Completing the square for a three-term power-law potential in three dimensions

(a) A particle in three dimensions has H = −∇² + V with V = r/4 − 16/r + 10/r² (ħ²/2m = 1). E₀ is its lowest energy with angular momentum ℓ = 1. Bound E₀ from below by factorizing H, and from above by a trial state.
(b) As in (a), with V = r/2 − 16/r + 10/r².
(c) As in (a), with V = r − 16/r + 10/r².

Bounds are rounded outwards (lower ones down, upper ones up). Gaps, and the percentages by which bounds miss, come from the rounded numbers as printed.

(a) Writing ψ = rYf(r), with Y a spherical harmonic, makes f a radial function in 5 dimensions, with ∇²f = f″ + 4f′/r and weight r⁴.

For real W(r), integrating ‖f′ + Wf‖² by parts gives H = A†A + U, with A = d/dr + W and U = V + div W − W², where div W = W′ + 4W/r (it is enough to treat f that vanish near r = 0). As A†A ≥ 0, E₀ ≥ inf U, and a number lies under U if the difference can be written with no negative term.

With W = a, U = r/4 − a² + (4a − 16)/r + 10/r², and inf U is largest near a = 1.19. For W = 1,
  div W = 4/r and W² = 1
  U = r/4 − 1 − 12/r + 10/r²
  r²(U + 21/5) = r³/4 + 16r²/5 − 12r + 10 = (r − 5/3)²(r/4 + 1/30) + 4(r − 151/96)² + 77/6912 ≥ 0
so E₀ ≥ −21/5 = −4.2.

With W = b + a/r, U = r/4 − b² + (−2ab + 4b − 16)/r + (−a² + 3a + 10)/r², and inf U is largest near a = −2.00 and b = 2.11. For W = 17/8 − 2/r,
  div W = 17/(2r) − 6/r² and W² = 289/64 − 17/(2r) + 4/r²
  U = r/4 − 289/64 + 1/r
  r(U + 225/64) = r²/4 − r + 1 = (1/4)(r − 2)² ≥ 0
so E₀ ≥ −225/64 > −3.5157.

Upper bound. The mean energy of any trial state is at least E₀. Take f = φ = r^(9/4) e^(−9r/4), so that f′/φ = 9/(4r) − 9/4. Averaging over the normalized φ², ⟨rⁿ⁺¹⟩/⟨rⁿ⟩ = (2n + 19)/9, so ⟨1/r²⟩ = 27/85, ⟨1/r⟩ = 9/17 and ⟨r⟩ = 19/9. Then
  kinetic = ⟨81/16 − 81/(8r) + 81/(16r²)⟩ = 81/16 − 729/136 + 2187/1360 = 891/680
  potential = ⟨r/4 − 16/r + 10/r²⟩ = 19/36 − 144/17 + 54/17 = −2917/612
and E₀ ≤ 891/680 − 2917/612 = −21151/6120 < −3.4560.

So −3.5157 ≤ E₀ ≤ −3.4560, a gap of 2.3% of the height above the bottom of the well (2.63). Numerically (uncertified) E₀ ≈ −3.45657. On the same scale the lower bounds −4.2000 and −3.5157 miss it by 28% and 2.2%, and the upper by 0.022%. In the numerical state, and for the last W, ⟨A†A⟩ makes up 3% of E₀ + 225/64 and ⟨U + 225/64⟩ the other 97%.

(b) With W = a, U = r/2 − a² + (4a − 16)/r + 10/r², and inf U is largest near a = 1.24. For W = 1,
  div W = 4/r and W² = 1
  U = r/2 − 1 − 12/r + 10/r²
  r²(U + 31/8) = r³/2 + 23r²/8 − 12r + 10 = (r − 3/2)²(r/2 + 35/8) + 5/32 ≥ 0
so E₀ ≥ −31/8 = −3.875.

With W = b + a/r, U = r/2 − b² + (−2ab + 4b − 16)/r + (−a² + 3a + 10)/r², and inf U is largest near a = −2.00 and b = 2.21. For W = 9/4 − 2/r,
  div W = 9/r − 6/r² and W² = 81/16 − 9/r + 4/r²
  U = r/2 − 81/16 + 2/r
  r(U + 49/16) = r²/2 − 2r + 2 = (1/2)(r − 2)² ≥ 0
so E₀ ≥ −49/16 > −3.063.

Upper bound. Take f = φ = r^(13/6) e^(−7r/3), so that f′/φ = 13/(6r) − 7/3. Averaging over the normalized φ², ⟨rⁿ⁺¹⟩/⟨rⁿ⟩ = (3n + 28)/14, so ⟨1/r²⟩ = 98/275, ⟨1/r⟩ = 14/25 and ⟨r⟩ = 2. Then
  kinetic = ⟨49/9 − 91/(9r) + 169/(36r²)⟩ = 49/9 − 1274/225 + 8281/4950 = 2401/1650
  potential = ⟨r/2 − 16/r + 10/r²⟩ = 1 − 224/25 + 196/55 = −1209/275
and E₀ ≤ 2401/1650 − 1209/275 = −4853/1650 < −2.941.

So −3.063 ≤ E₀ ≤ −2.941, a gap of 4.3% of the height above the bottom of the well (2.85). Numerically (uncertified) E₀ ≈ −2.9432. On the same scale the lower bounds −3.875 and −3.063 miss it by 33% and 4.2%, and the upper by 0.077%. In the numerical state, and for the last W, ⟨A†A⟩ makes up 4% of E₀ + 49/16 and ⟨U + 49/16⟩ the other 96%.

(c) With W = a, U = r − a² + (4a − 16)/r + 10/r², and inf U is largest near a = 1.31. For W = 1,
  div W = 4/r and W² = 1
  U = r − 1 − 12/r + 10/r²
  r²(U + 37/12) = r³ + 25r²/12 − 12r + 10 = (r − 3/2)²(r + 13/12) + 4(r − 11/8)² ≥ 0
so E₀ ≥ −37/12 > −3.0834.

With W = b + a/r, U = r − b² + (−2ab + 4b − 16)/r + (−a² + 3a + 10)/r², and inf U is largest near a = −2.00 and b = 2.36. For W = 7/3 − 2/r,
  div W = 28/(3r) − 6/r² and W² = 49/9 − 28/(3r) + 4/r²
  U = r − 49/9 + 8/(3r)
  r(U + 11/5) = r² − 146r/45 + 8/3 = (r − 73/45)² + 71/2025 ≥ 0
so E₀ ≥ −11/5 = −2.2.

Upper bound. Take f = φ = r^(12/5) e^(−13r/5), so that f′/φ = 12/(5r) − 13/5. Averaging over the normalized φ², ⟨rⁿ⁺¹⟩/⟨rⁿ⟩ = (5n + 49)/26, so ⟨1/r²⟩ = 13/33, ⟨1/r⟩ = 13/22 and ⟨r⟩ = 49/26. Then
  kinetic = ⟨169/25 − 312/(25r) + 144/(25r²)⟩ = 169/25 − 2028/275 + 624/275 = 91/55
  potential = ⟨r − 16/r + 10/r²⟩ = 49/26 − 104/11 + 130/33 = −3115/858
and E₀ ≤ 91/55 − 3115/858 = −8477/4290 < −1.9759.

So −2.2000 ≤ E₀ ≤ −1.9759, a gap of 7.0% of the height above the bottom of the well (3.22). Numerically (uncertified) E₀ ≈ −1.97948. On the same scale the lower bounds −3.0834 and −2.2000 miss it by 34% and 6.8%, and the upper by 0.11%. In the numerical state, and for the last W, ⟨A†A⟩ makes up 7% of E₀ + 11/5 and ⟨U + 11/5⟩ the other 93%.